Which solvable potential comes closest to a Klapisch-type model potential?

In the continuum in three dimensions, H = −½∇² + V(r) in atomic units, with V(r) = −(1 + 18e^(−4r) + 2r e^(−2r))/r. With n radial nodes, bound the levels (n = 1, ℓ = 2), (n = 2, ℓ = 1), (n = 0, ℓ = 4) and (n = 2, ℓ = 3) by pointwise comparison with solvable potentials. Errors, in brackets, are relative to the binding energy.

Bounds are rounded outwards (lower ones down, upper ones up). Errors and the gap come from the printed numbers.

Let U be V plus the centrifugal term. If U − W ≥ c everywhere, min–max puts each level above c plus W's level, and U − W ≤ c puts it below. Each c is proved in interval arithmetic, for rounded parameters. Only some of the forms tried are listed. On each side the last is the best, leaving aside any that barely improves on a simpler one. Errors are measured from the middle of the node count's interval.

For n = 1, ℓ = 2, U = −(1 + 18e^(−4r) + 2r e^(−2r))/r + 3/r², and a validated node count gives −0.0313383 < E < −0.0313382.
- The Kratzer form, W = ½[s(s − 1)/r² − b/r], has the level ½[−b²/(2n + 2s)²]. With s = 2.12 and b = 1.46: W = 1.1872/r² − 0.73/r and U − W ≥ −0.01006, tightest at r ≈ 13. Adding ½[−(1.46/6.24)²] ≈ −0.02737 gives E ≥ −0.0375 (20%).
- The Pöschl–Teller form, W = ½[α²s(s − 1)/sinh²(αr) − α²b(b + 1) sech²(αr)], has the level ½[−α²(b − s − 2n)²] if b > s + 2n. With α = 0.076, s = 1.76 and b = 5.09: W = 0.0038629888/sinh²(0.076r) − 0.0895225128 sech²(0.076r) and U − W ≥ −0.02808, tightest at r ≈ 5.3 and 23. Adding ½[−(0.076·1.33)²] ≈ −0.00511 gives E ≥ −0.0332 (5.9%).
- The oscillator form, W = ½[s(s − 1)/r² + b²r²], has the level ½[b(4n + 2s + 1)]. With s = 3 and b = 0.00604: W = 3/r² + 0.0000182408r² and U − W ≤ −0.04974, tightest at r ≈ 30. Adding ½[0.00604·11] ≈ 0.03322 gives E ≤ −0.0165 (47%).
- Pöschl–Teller, with α = 0.035, s = 3 and b = 10.7: W = 0.003675/sinh²(0.035r) − 0.076678875 sech²(0.035r) and U − W ≤ 0.00023, tightest at r ≈ 22 and ∞. Adding ½[−(0.035·5.7)²] ≈ −0.01990 gives E ≤ −0.0196 (37%).
- Coulomb, with s = 3 and b = 2: W = 3/r² − 1/r and U − W ≤ 0, tightest at r = ∞. Adding ½[−(2/8)²] ≈ −0.0312500 gives E ≤ −0.031250 (0.28%).
- From above, the search found no gain from moving s away from 3 in the Coulomb and oscillator forms.
The gap is 6.2%. This is how far the two best curves lie from U:
r | 4.6 | 10 | 22 | 28 | 36
probability inside r | 2% | 15% | 53% | 84% | 98%
Pöschl–Teller, below | 0.00133 | 0.00527 | 0.00003 | 0.00090 | 0.00404
Coulomb, above | 0.00020 | 4×10⁻⁹ | under 10⁻¹² | under 10⁻¹² | under 10⁻¹²

For n = 2, ℓ = 1, U = −(1 + 18e^(−4r) + 2r e^(−2r))/r + 1/r², and a validated node count gives −0.05606 < E < −0.05605.
- The Eckart form, W = ½[s(s − 1)α²/sinh²(αr) − bα coth(αr)], has the level ½[−b²/(2n + 2s)² − α²(n + s)²] if b > 2α(n + s)². With α = 0.53, s = 1.18 and b = 11.1: W = 0.02983158/sinh²(0.53r) − 2.9415 coth(0.53r) and U − W ≥ 2.66988, tightest at r ≈ 0.16. Adding ½[−(11.1/6.36)² − 1.6854²] ≈ −2.9433 gives E ≥ −0.274 (389%).
- Coulomb, with s = 2 and b = 2: W = 1/r² − 1/r and U − W ≤ 0, tightest at r = ∞. Adding ½[−(2/8)²] ≈ −0.03125 gives E ≤ −0.0312 (44%).

For n = 0, ℓ = 4, U = −(1 + 18e^(−4r) + 2r e^(−2r))/r + 10/r², and a validated node count gives −0.0200000056 < E < −0.0200000055.
- Kratzer, with s = 4.58 and b = 1.71: W = 8.1982/r² − 0.855/r and U − W ≥ −0.002918, tightest at r ≈ 25. Adding ½[−(1.71/9.16)²] ≈ −0.017425 gives E ≥ −0.02035 (1.7%).
- Pöschl–Teller, with α = 0.039, s = 3.32 and b = 5.94: W = 0.0058576752/sinh²(0.039r) − 0.0313505478 sech²(0.039r) and U − W ≥ −0.014965, tightest at r ≈ 17 and 33. Adding ½[−(0.039·2.62)²] ≈ −0.005220 gives E ≥ −0.02019 (0.95%).
- Oscillator, with s = 5 and b = 0.00611: W = 10/r² + 0.00001866605r² and U − W ≤ −0.05013, tightest at r ≈ 30. Adding ½[0.00611·11] ≈ 0.03361 gives E ≤ −0.0165 (18%).
- Pöschl–Teller, with α = 0.029, s = 5 and b = 11.5: W = 0.00841/sinh²(0.029r) − 0.060446875 sech²(0.029r) and U − W ≤ 0.00003, tightest at r ≈ 28 and ∞. Adding ½[−(0.029·6.5)²] ≈ −0.01777 gives E ≤ −0.0177 (12%).
- Coulomb, with s = 5 and b = 2: W = 10/r² − 1/r and U − W ≤ 0, tightest at r = ∞. Adding ½[−(2/10)²] ≈ −0.02000000000 gives E ≤ −0.0200000000 (0.000028%).

For n = 2, ℓ = 3, U = −(1 + 18e^(−4r) + 2r e^(−2r))/r + 6/r², and a validated node count gives −0.013889513 < E < −0.013889512.
- Kratzer, with s = 3.45 and b = 1.79: W = 4.22625/r² − 0.895/r and U − W ≥ −0.00156, tightest at r ≈ 34. Adding ½[−(1.79/10.9)²] ≈ −0.01348 gives E ≥ −0.0151 (8.7%).
- Pöschl–Teller, with α = 0.036, s = 2.23 and b = 7.9: W = 0.0017773992/sinh²(0.036r) − 0.04556088 sech²(0.036r) and U − W ≥ −0.01309, tightest at r ≈ 10 and 50. Adding ½[−(0.036·1.67)²] ≈ −0.00181 gives E ≥ −0.0149 (7.3%).
- Oscillator, with s = 4 and b = 0.0016: W = 6/r² + 0.00000128r² and U − W ≤ −0.02051, tightest at r ≈ 73. Adding ½[0.0016·17] ≈ 0.01360 gives E ≤ −0.0069 (50%).
- Pöschl–Teller, with α = 0.014, s = 4 and b = 17.2: W = 0.001176/sinh²(0.014r) − 0.03067792 sech²(0.014r) and U − W ≤ 0.00001, tightest at r ≈ 56 and ∞. Adding ½[−(0.014·9.2)²] ≈ −0.00829 gives E ≤ −0.0082 (41%).
- Coulomb, with s = 4 and b = 2: W = 6/r² − 1/r and U − W ≤ 0, tightest at r = ∞. Adding ½[−(2/12)²] ≈ −0.013888889 gives E ≤ −0.01388888 (0.0046%).

By these comparisons, the step from (n = 2, ℓ = 1) up to (n = 1, ℓ = 2) is between −0.01 and 0.25, which leaves their order open.